Building Bazley's bound for ¹Σ⁺, ³Σ⁺ and ³Π in LiHeH₂⁵⁺ (line with spacings R, 2R/3 and R, R = 1.25 bohr)

Two electrons move in the continuum around fixed nuclei: He, Li, H(1) and H(2) lie on a line in that order, with spacings R, 2R/3 and R, where R = 1.25. In atomic units Ĥ = h₁ + h₂ + 1/r₁₂, with h = −∇²/2 − 2/r_He − 3/r_Li − 1/r_H(1) − 1/r_H(2). Energies omit the nuclear repulsion, 3/0.8333 + 1/1.25 + 6/1.25 + 2/2.0833 + 3/2.0833 + 2/3.3333 ≈ 12.200. The point group is C∞v, of whose rotations about the z axis only multiples of 45° are used to sort the states. In each of the sectors ¹Σ⁺ (totally symmetric), ³Σ⁺ and ³Π (transforming like x), the levels are E₀ ≤ E₁ ≤ …, with each multiplet counted once. Which configurations carry the lower bound on E₀?

Bounds are rounded outwards (lower ones down, upper ones up). Gaps and percentages come from the printed numbers.

The states of h below −1.71 are counted by the eigenvalues above 1 of its Birman–Schwinger kernel. Expanding that in 1540 Sturmians, with a bound on the rest, shows that eigenvalue number 16 is at most 0.965, so there are only 15: 7×σ + 3×π + δ. Gaussian orbitals |i⟩ approximate those, and 3×π + 6×σ + δ more, marked °, allow for correlation. Bounds on their residuals prove h ≥ Σ eᵢ|i⟩⟨i| − 1.71(1 − P), where P projects on all 29. These are the main ones used below, with their radius about the centre of charge, their mean inverse distance from each kind of centre (which shows where they sit) and their e:

orbital | √⟨r²⟩ | ⟨1/r_He⟩ | ⟨1/r_Li⟩ | ⟨1/r_H(1)⟩ | ⟨1/r_H(2)⟩ | e
1σ | 0.579 | 0.83 | 3.00 | 1.21 | 0.48 | −7.794
2σ | 1.33 | 1.97 | 0.98 | 0.75 | 0.37 | −5.022
3σ | 1.45 | 0.66 | 1.08 | 1.36 | 0.86 | −3.918
1π | 1.31 | 0.69 | 1.00 | 0.78 | 0.44 | −3.532
4σ | 1.8 | 0.71 | 0.78 | 0.65 | 0.44 | −2.737
5σ | 2.2 | 0.53 | 0.69 | 0.83 | 1.03 | −2.552
2π | 1.9 | 0.64 | 0.62 | 0.63 | 0.47 | −2.429
6σ | 2.7 | 0.68 | 0.57 | 0.43 | 0.40 | −2.095
3π | 2.6 | 0.43 | 0.56 | 0.48 | 0.39 | −1.941
9σ° | 2.2 | 0.70 | 0.83 | 1.20 | 0.76 | −1.132
10σ° | 2.0 | 0.94 | 1.54 | 0.80 | 0.80 | −0.643
6π° | 1.8 | 0.64 | 1.49 | 0.82 | 0.43 | −0.593
11σ° | 2.0 | 1.44 | 1.27 | 1.09 | 0.57 | −0.419

Without repulsion a configuration has its bare energy, the sum of its e. A state with an electron outside P is only known to lie above −7.794 − 1.71 = −9.504, a ceiling on every bound from these orbitals. Bazley's projection restores part of the repulsion: by Cauchy–Schwarz, 1/r₁₂ is at least the operator that is (Q r₁₂ Q)⁻¹ on a set Q of configurations and 0 elsewhere, so that replacement lowers every level. A bound is set either by an eigenvalue of the matrix inside Q or by something left outside. Q starts from the lowest configuration. Each later step adds the lowest one outside if that holds the bound down, and otherwise the one that gains most at that step. The first few give a certificate: with their bare energies D on a diagonal and a rounded matrix M ≥ Q r₁₂ Q, completing squares in D + M⁻¹ − x leaves as many negative ones as there are eigenvalues below x. That is done with the exact M⁻¹ and shown rounded, without terms under 0.0005, and rounding M and x can leave it a little below the table's row for the same configurations. The conclusions use each table's last row, and not these short certificates.

¹Σ⁺ has 13·14/2 (σ⊗σ) + 6·7/2 (π⊗π) + 2·3/2 (δ⊗δ) = 115 configurations. From above, 256 correlated Gaussians give −13.8630, which leaves 1.7250 to recover from bare (1σ)².

added to Q | its bare energy | bound set by | E₀ ≥ | recovered
(1σ)² | −7.794 − 7.794 = −15.588 | Q's matrix | −14.216 | 79.5%
1σ 3σ | −7.794 − 3.918 = −11.712 | Q's matrix | −14.172 | 82.1%
1σ 4σ | −7.794 − 2.737 = −10.531 | Q's matrix | −14.160 | 82.8%
1σ 2σ | −7.794 − 5.022 = −12.816 | Q's matrix | −14.148 | 83.5%
1σ 6σ | −7.794 − 2.095 = −9.889 | Q's matrix | −14.139 | 84.0%
1σ 10σ° | −7.794 − 0.643 = −8.437 | Q's matrix | −14.124 | 84.9%
1σ 11σ° | −7.794 − 0.419 = −8.213 | Q's matrix | −14.111 | 85.6%
all 115 |  | Q's matrix | −13.986 | 92.9%

For the first three, with x = −14.161:

rows of M | rows of M⁻¹, to four decimals | diagonal of D + M⁻¹ − x
0.729  −0.203  −0.110 | 1.4429  0.2055  0.0920 | 0.0159
−0.203  1.424  0.003 | 0.2055  0.7315  0.0119 | 3.1805
−0.110  0.003  1.718 | 0.0920  0.0119  0.5879 | 4.2179

The quadratic form is about 4.218(v₃ + 0.022v₁ + 0.003v₂)² + 3.180(v₂ + 0.065v₁)² + 0.0006v₁². Outside Q nothing is below 1σ 2σ at −12.816, so E₀ ≥ −14.161, against the table's −14.160.

³Σ⁺ has 13·12/2 (σ⊗σ) + 6·5/2 (π⊗π) + 2·1/2 (δ⊗δ) = 94 configurations. From above, 256 correlated Gaussians give −12.0194, which leaves 0.7966 to recover from bare 1σ 2σ.

added to Q | its bare energy | bound set by | E₀ ≥ | recovered
1σ 2σ | −7.794 − 5.022 = −12.816 | Q's matrix | −12.103 | 89.5%
2σ 3σ | −5.022 − 3.918 = −8.940 | Q's matrix | −12.088 | 91.4%
1σ 5σ | −7.794 − 2.552 = −10.346 | Q's matrix | −12.081 | 92.3%
2σ 5σ | −5.022 − 2.552 = −7.574 | Q's matrix | −12.075 | 93.0%
1σ 6σ | −7.794 − 2.095 = −9.889 | Q's matrix | −12.070 | 93.6%
1σ 10σ° | −7.794 − 0.643 = −8.437 | Q's matrix | −12.063 | 94.5%
1σ 9σ° | −7.794 − 1.132 = −8.926 | Q's matrix | −12.058 | 95.2%
all 94 |  | Q's matrix | −12.033 | 98.3%

For the first three, with x = −12.081:

rows of M | rows of M⁻¹, to four decimals | diagonal of D + M⁻¹ − x
1.402  −0.271  −0.207 | 0.7398  0.0849  0.0688 | 0.0048
−0.271  2.296  0.081 | 0.0849  0.4459  −0.0087 | 3.5869
−0.207  0.081  2.127 | 0.0688  −0.0087  0.4772 | 2.2122

The quadratic form is about 3.587(v₂ + 0.024v₁ − 0.002v₃)² + 2.212(v₃ + 0.031v₁)² + 0.0007v₁². Outside Q nothing is below 1σ 3σ at −11.712, so E₀ ≥ −12.081.

³Π has 13·6 (σ⊗π) + 6·2 (π⊗δ) = 90 configurations. From above, 256 correlated Gaussians give −10.5094, which leaves 0.8166 to recover from bare 1σ 1π.

added to Q | its bare energy | bound set by | E₀ ≥ | recovered
1σ 1π | −7.794 − 3.532 = −11.326 | Q's matrix | −10.602 | 88.7%
1σ 3π | −7.794 − 1.941 = −9.735 | Q's matrix | −10.583 | 91.0%
1σ 6π° | −7.794 − 0.593 = −8.387 | Q's matrix | −10.566 | 93.1%
3σ 1π | −3.918 − 3.532 = −7.450 | Q's matrix | −10.561 | 93.7%
1π 4σ | −3.532 − 2.737 = −6.269 | Q's matrix | −10.557 | 94.2%
2σ 2π | −5.022 − 2.429 = −7.451 | Q's matrix | −10.555 | 94.4%
4σ 6π° | −2.737 − 0.593 = −3.330 | Q's matrix | −10.554 | 94.5%
all 90 |  | Q's matrix | −10.524 | 98.2%

For the first three, with x = −10.568:

rows of M | rows of M⁻¹, to four decimals | diagonal of D + M⁻¹ − x
1.381  −0.363  −0.166 | 0.7825  0.1527  0.1522 | 0.0245
−0.363  2.528  −0.670 | 0.1527  0.4775  0.2262 | 1.3105
−0.166  −0.670  1.526 | 0.1522  0.2262  0.7712 | 2.9522

The quadratic form is about 2.952(v₃ + 0.052v₁ + 0.077v₂)² + 1.293(v₂ + 0.109v₁)² + 0.0013v₁². Outside Q nothing is below 1σ 2π at −10.223, so E₀ ≥ −10.568, against the table's −10.566.

Taking out of the full Q every configuration with an orbital of one symmetry lowers the bounds by:

orbitals | ¹Σ⁺ | ³Σ⁺ | ³Π
σ | 1.602 (to bare (1σ)²) | 0.783 (to bare 1σ 2σ) | 0.802 (to bare 1σ 1π)
π | 0.040 | 0.005 | 0.802 (to bare 1σ 1π)
δ | 0.001 | under 0.001 | 0.009

The full bounds took 8.2 s. In the vector that attains each (uncertified), the slack comes from the projected repulsion and from replacing h by e. Those two parts reach from the unrounded bound up to that vector's own true energy, and so need not add up to the gap to the Gaussians' upper bound. That gap is also given relative to the ionization energy (the ion's ground energy, from a separate trial function, less this level's upper bound: −7.791 + 13.863 = 6.072 for ¹Σ⁺, −7.791 + 12.019 = 4.228 for ³Σ⁺, −7.791 + 10.509 = 2.718 for ³Π).

sector | leading weights | true − projected repulsion | ⟨h₁ + h₂⟩ − bare | gap
¹Σ⁺ | (1σ)² 0.979, 1σ 3σ 0.0088, 1σ 2σ 0.0062 | 1.6415 − 1.5132 = 0.1283 | 0.0103 | 0.1230 (2.0%)
³Σ⁺ | 1σ 2σ 0.993, 1σ 5σ 0.0020, 2σ 3σ 0.0011 | 0.7711 − 0.7640 = 0.0071 | 0.0069 | 0.0136 (0.32%)
³Π | 1σ 1π 0.981, 1σ 3π 0.014, 1σ 6π° 0.0021 | 0.7746 − 0.7646 = 0.0100 | 0.0075 | 0.0146 (0.54%)